Magnetization curves of an Ising model on the centred square lattice, with J₁, J₂, J₂′ and J₃′

The infinite centred square lattice consists of the integer points (x, y), of type A where x + y is even and B where it is odd, with metric R² = x² + y². Each site has a spin σ = ±1, and H = Σ J σᵢσⱼ, counting each pair once, with couplings labelled by symmetry class.

class | R² | example | pairs per site
1 | 1 | (0,0) to (1,0), A–B | 2
2 | 2 | (0,0) to (1,1), A–A | 1
2′ | 2 | (1,0) to (0,1), B–B | 1
3′ | 4 | (−1,0) to (1,0), B–B | 1

Bound the least energy per site E₀ at each magnetization M from 0 to 1, for (J₁, J₂, J₂′, J₃′) = (8, −2, 4, 1), (12, 1, 7, 4), (6, 1, 1, 2) and (12, 13, 10, 7).

With spatial averages M = ⟨σ⟩ and C = ⟨σᵢσⱼ⟩, the energy per site is E = 2J₁C₁ + J₂C₂ + J₂′C₂′ + J₃′C₃′. An inequality that holds in every state of a small cluster can be averaged over all the cluster's symmetry images. That makes it a linear constraint on these moments in any configuration, periodic or not. Below, a, b, c, … are the values on a cluster's sites, in order, and brackets give the classes of their pairs. Coexisting domains of two structures attain the chord between their points (M, E). Kanamori's method proves a chord to be E₀ by writing E minus the chord as a sum of nonnegative terms. Overall M = (M_A + M_B)/2.

For (8, −2, 4, 1), E = 16C₁ − 2C₂ + 4C₂′ + C₃′. A search of periodic cells suggests these structures, with moments (M_A, M_B, C₁, C₂, C₂′, C₃′):
I: σ = −1 on type A and σ = +1 on type B; (−1, 1, −1, 1, 1, 1); M = 0, E = −13
II: σ = −1 only at (1,0), (1,2), (0,3), with periods (2,2), (2,−2) (8-site 2×2 cell); (1, −1/2, −1/2, 1, 0, 0); M = 1/4, E = −10
III: σ = −1 only at (1,0), with periods (2,0), (0,2) (4-site √2×√2 cell); (1, 0, 0, 1, −1, 1); M = 1/2, E = −5
IV: σ = −1 only at (1,0), with periods (2,2), (2,−2) (8-site 2×2 cell); (1, 1/2, 1/2, 1, 0, 0); M = 3/4, E = 6
V: σ = +1 everywhere; (1, 1, 1, 1, 1, 1); M = 1, E = 19

On the pair a (0,0), b (1,0) [types AB; in class 1], L₁ = ⟨(1−a)(1−b)⟩ = 1 − M_A − M_B + C₁ ≥ 0.
On the straight row a (−1,0), b (0,0), c (1,0) [types BAB; ab, bc in class 1; ac in 3′], ⟨(a+b+c)²⟩ = 3 + 4C₁ + 2C₃′ ≥ 1, as the sum is odd, so L₂ = 1 + 2C₁ + C₃′ ≥ 0.
On (0,0), (1,0), (0,1) [types ABB; ab, ac in 1; bc in 2′], (a+b+c)² ≥ 1 gives L₃ = 1 + 2C₁ + C₂′ ≥ 0.
Chord I–II is exact, as E − (12M − 13) = 6L₁ + L₂ + 4L₃ + 2(1 − C₂) ≥ 0.
On the centred square a (0,−1), b (−1,0), c (0,0), d (1,0), e (0,1) [types BBABB; ac, bc, cd, ce in 1; ab, ad, be, de in 2′; ae, bd in 3′], ⟨(a+b+c+d+e)²⟩ = 5 + 8C₁ + 8C₂′ + 4C₃′ ≥ 1, so L₄ = 1 + 2C₁ + 2C₂′ + C₃′ ≥ 0.
Chord II–III is exact, as E − (20M − 15) = 10L₁ + 2L₃ + L₄ + 2(1 − C₂) ≥ 0.
On (1,0), (0,1) [types BB; in class 2′], L₅ = ⟨(1−a)(1−b)⟩ = 1 − 2M_B + C₂′ ≥ 0.
On the square a (0,−1), b (−1,0), c (1,0), d (0,1) [types BBBB; ab, ac, bd, cd in 2′; ad, bc in 3′], ⟨(a+b+c+d−1)²⟩ = 5 − 8M_B + 8C₂′ + 4C₃′ ≥ 1, so L₆ = 1 − 2M_B + 2C₂′ + C₃′ ≥ 0.
Chord III–IV is exact, as E − (44M − 27) = 16L₁ + 2L₅ + L₆ + 6(1 − M_A) + 2(1 − C₂) ≥ 0.
On (−1,0), (1,0) [types BB; in class 3′], L₇ = ⟨(1−a)(1−b)⟩ = 1 − 2M_B + C₃′ ≥ 0.
Chord IV–V is exact, as E − (52M − 33) = 16L₁ + 4L₅ + L₇ + 10(1 − M_A) + 2(1 − C₂) ≥ 0.

So in a field, with energy E − hM, M = 0 for 0 < h < 12, M = 1/4 for 12 < h < 20, M = 1/2 for 20 < h < 44, M = 3/4 for 44 < h < 52 and M = 1 for h > 52. A linear program at fixed M also bounds E₀, starting from the range that the one-site moments leave each term alone (Fréchet's inequalities). The table gives its bound at the M of I, II, III and IV as larger clusters are admitted, and the worst gap there, relative to the 13 by which I beats a random arrangement with the same M, which has E = 0.

M | 0 | 1/4 | 1/2 | 3/4 | gap
each term alone (Fréchet) | −23 | −15 | −7 | 6 | 77%
plus L on ≤ 3 sites | −13 | −10 | −7 | 6 | 15%
plus L on ≤ 4 sites | −13 | −10 | −5 | 6 | 0
plus L on ≤ 5 sites | −13 | −10 | −5 | 6 | 0

For (12, 1, 7, 4), E = 24C₁ + C₂ + 7C₂′ + 4C₃′. The candidates are:
I: M = 0, E = −12
II: M = 1/4, E = −11
VI: σ = −1 only where x − y ≡ 1 mod 4 (4-site cell); (1, 0, 0, 1, 0, −1); M = 1/2, E = −3
IV: M = 3/4, E = 13
V: M = 1, E = 36

On the square a (0,0), b (1,0), c (0,1), d (1,1) [types ABBA; ab, ac, bd, cd in 1; ad in 2; bc in 2′], ⟨(a+b+c+d−1)²⟩ = 5 − 4M_A − 4M_B + 8C₁ + 2C₂ + 2C₂′ ≥ 1, so L₈ = 2 − 2M_A − 2M_B + 4C₁ + C₂ + C₂′ ≥ 0.
Chord I–II is exact, as E − (4M − 12) = 4L₂ + 6L₃ + L₈ ≥ 0.
On (0,0), (1,1) [types AA; in class 2], L₉ = ⟨(1−a)(1−b)⟩ = 1 − 2M_A + C₂ ≥ 0.
On the sites of L₄, ⟨(a+b+2c+d+e−1)²⟩ = 9 − 4M_A − 8M_B + 16C₁ + 8C₂′ + 4C₃′ ≥ 1, so L₁₀ = 2 − M_A − 2M_B + 4C₁ + 2C₂′ + C₃′ ≥ 0.
Chord II–VI is exact, as E − (32M − 19) = 12L₁ + (1/2)L₂ + (3/2)L₄ + L₉ + 2L₁₀ ≥ 0.
Chord VI–IV is exact, as E − (64M − 35) = 24L₁ + (7/2)L₆ + (1/2)L₇ + L₉ + 6(1 − M_A) ≥ 0.
Chord IV–V is exact, as E − (92M − 56) = 24L₁ + 7L₅ + 4L₇ + L₉ + 20(1 − M_A) ≥ 0.
So M = 0 for 0 < h < 4, M = 1/4 for 4 < h < 32, M = 1/2 for 32 < h < 64, M = 3/4 for 64 < h < 92 and M = 1 for h > 92.

For (6, 1, 1, 2), E = 12C₁ + C₂ + C₂′ + 2C₃′. The candidates are:
I: M = 0, E = −8
VII: σ = −1 only where x − y ≡ 0 mod 3 (6-site cell); (1/3, 1/3, −1/3, 1/3, 1/3, −1/3); M = 1/3, E = −4
VI: M = 1/2, E = −1
IV: M = 3/4, E = 7
V: M = 1, E = 16

Chord I–VII is exact, as E − (12M − 8) = 4L₁ + 2L₂ + L₈ ≥ 0.
On a (0,−1), b (1,−1), c (−1,0), d (0,0), e (1,0), f (2,0), g (0,1), k (1,1) [types BABABABA], add these lines, whose means follow the arrows:
  −f − 2(b + k) − 3d → −8M_A
  −(a + g) − 3(c + e) → −8M_B
  2cd + ab + ad + be + de + dg + ef + ek + gk → 10C₁
  bd + dk → 2C₂
  ac + cg → 2C₂′
  ag + ce → 2C₃′
  bc + ck − (af + fg) → 0, in a further class 4, with R² = 5
Over 2⁸ states the least sum is −8, so L₁₁ = 4 − 4M_A − 4M_B + 5C₁ + C₂ + C₂′ + C₃′ ≥ 0.
Chord VII–VI is exact, as E − (18M − 10) = 5L₁ + L₂ + L₁₁ ≥ 0.
Chord VI–IV is exact, as E − (32M − 17) = 12L₁ + (1/2)L₆ + (3/2)L₇ + L₉ + 2(1 − M_A) ≥ 0.
Chord IV–V is exact, as E − (36M − 20) = 12L₁ + L₅ + 2L₇ + L₉ + 4(1 − M_A) ≥ 0.
So M = 0 for 0 < h < 12, M = 1/3 for 12 < h < 18, M = 1/2 for 18 < h < 32, M = 3/4 for 32 < h < 36 and M = 1 for h > 36. At M = 0 the linear program's bound, with Fréchet's inequalities always kept, drops from −8 to −32/3 without L₂ and −10 without L₈. No other single L matters there.

For (12, 13, 10, 7), E = 24C₁ + 13C₂ + 10C₂′ + 7C₃′. The candidates are:
VIII: σ = −1 only at (0,0), (1,0), (0,1), (0,2), with periods (2,2), (2,−2) (8-site 2×2 cell); (0, 0, 0, −1, 0, −1); M = 0, E = −20
IX: σ = −1 only at (0,0), (0,2), (0,3), with periods (2,2), (2,−2) (8-site 2×2 cell); (0, 1/2, 0, −1, 0, 0); M = 1/4, E = −13
X: σ = −1 only where 2x + y ≡ 0 mod 4 (8-site cell); (1/2, 1/2, 0, 0, 0, 1/2); M = 1/2, E = 7/2
XI: σ = −1 only where 2x + y ≡ 0 mod 5 (10-site √5×√5 cell); (3/5, 3/5, 1/5, 1/5, 1/5, 1/5); M = 3/5, E = 54/5
IV: M = 3/4, E = 25
V: M = 1, E = 54

On (0,0), (1,0), (1,1) [types ABA; ab, bc in 1; ac in 2], (a+b+c)² ≥ 1 gives L₁₂ = 1 + 2C₁ + C₂ ≥ 0.
On a (0,−1), b (1,−1), c (0,0), d (1,0), e (2,0), f (0,1), g (1,1) [types BAABABA], add:
  2e − 2(b + g) − 6c → −8M_A
  −6(a + f) → −12M_B
  6(ac + cf) + 2(ab + fg) + bd + cd + de + dg → 20C₁
  3(bc + cg) + be + eg → 8C₂
  6af → 6C₃′
  bg − ce → 0, in a further class 3, with R² = 4
  2(ag + bf) − 2(ae + ef) → 0, in class 4
Over 2⁷ states the least sum is −14, so L₁₃ = 7 − 4M_A − 6M_B + 10C₁ + 4C₂ + 3C₃′ ≥ 0.
On the sites of L₁₁, add:
  −(b + k) − 2d → −4M_A
  −2(a + c + e + g) → −8M_B
  2(ad + cd + de + dg) + ab + be + ek + gk → 12C₁
  bd + bf + dk + fk → 4C₂
  2(ac + ae + cg + eg) → 8C₂′
  2(ag + ce) → 4C₃′
  bc + ck − (af + fg) → 0, in class 4
Over 2⁸ states the least sum is −8, so L₁₄ = 2 − M_A − 2M_B + 3C₁ + C₂ + 2C₂′ + C₃′ ≥ 0.
Chord VIII–IX is exact, as E − (28M − 20) = L₆ + (11/3)L₉ + (8/3)L₁₂ + (2/3)L₁₃ + 4L₁₄ ≥ 0.
On the sites of L₄, ⟨(a+b+c+d+e−2)²⟩ = 9 − 4M_A − 16M_B + 8C₁ + 8C₂′ + 4C₃′ ≥ 1, so L₁₅ = 2 − M_A − 4M_B + 2C₁ + 2C₂′ + C₃′ ≥ 0.
On a (0,−1), b (1,−1), c (2,−1), d (0,0), e (1,0), f (2,0), g (0,1), k (1,1), l (2,1) [types BABABABAB], add:
  −3(b + d + f + k) → −12M_A
  −3(a + c + g + l) − 4e → −16M_B
  ab + ad + bc + be + cf + de + dg + ef + ek + fl + gk + kl → 12C₁
  bd + bf + dk + fk → 4C₂
  ae + ce + eg + el → 4C₂′
  ac + ag + cl + gl → 4C₃′
Over 2⁹ states the least sum is −12, so L₁₆ = 3 − 3M_A − 4M_B + 3C₁ + C₂ + C₂′ + C₃′ ≥ 0.
Chord IX–X is exact, as E − (66M − 59/2) = (13/8)L₅ + (7/8)L₈ + (45/8)L₉ + (1/2)L₁₅ + (13/2)L₁₆ ≥ 0.
Chord X–XI is exact, as E − (73M − 33) = (7/2)L₁ + (5/2)L₅ + (13/2)L₉ + (1/2)L₁₅ + (13/2)L₁₆ ≥ 0.
Chord XI–IV is exact, as E − ((284/3)M − 46) = (56/3)L₁ + (14/3)L₅ + (13/3)L₇ + 13L₉ + (8/3)L₁₅ ≥ 0.
Chord IV–V is exact, as E − (116M − 62) = 24L₁ + 10L₅ + 7L₇ + 13L₉ + 8(1 − M_A) ≥ 0.
So M = 0 for 0 < h < 28, M = 1/4 for 28 < h < 66, M = 1/2 for 66 < h < 73, M = 3/5 for 73 < h < 284/3, M = 3/4 for 284/3 < h < 116 and M = 1 for h > 116. At M = 0 the linear program's bound drops from −20 to −514/25 without L₁₂. No other single L matters there.

The searches whose results were kept took 0.6 s.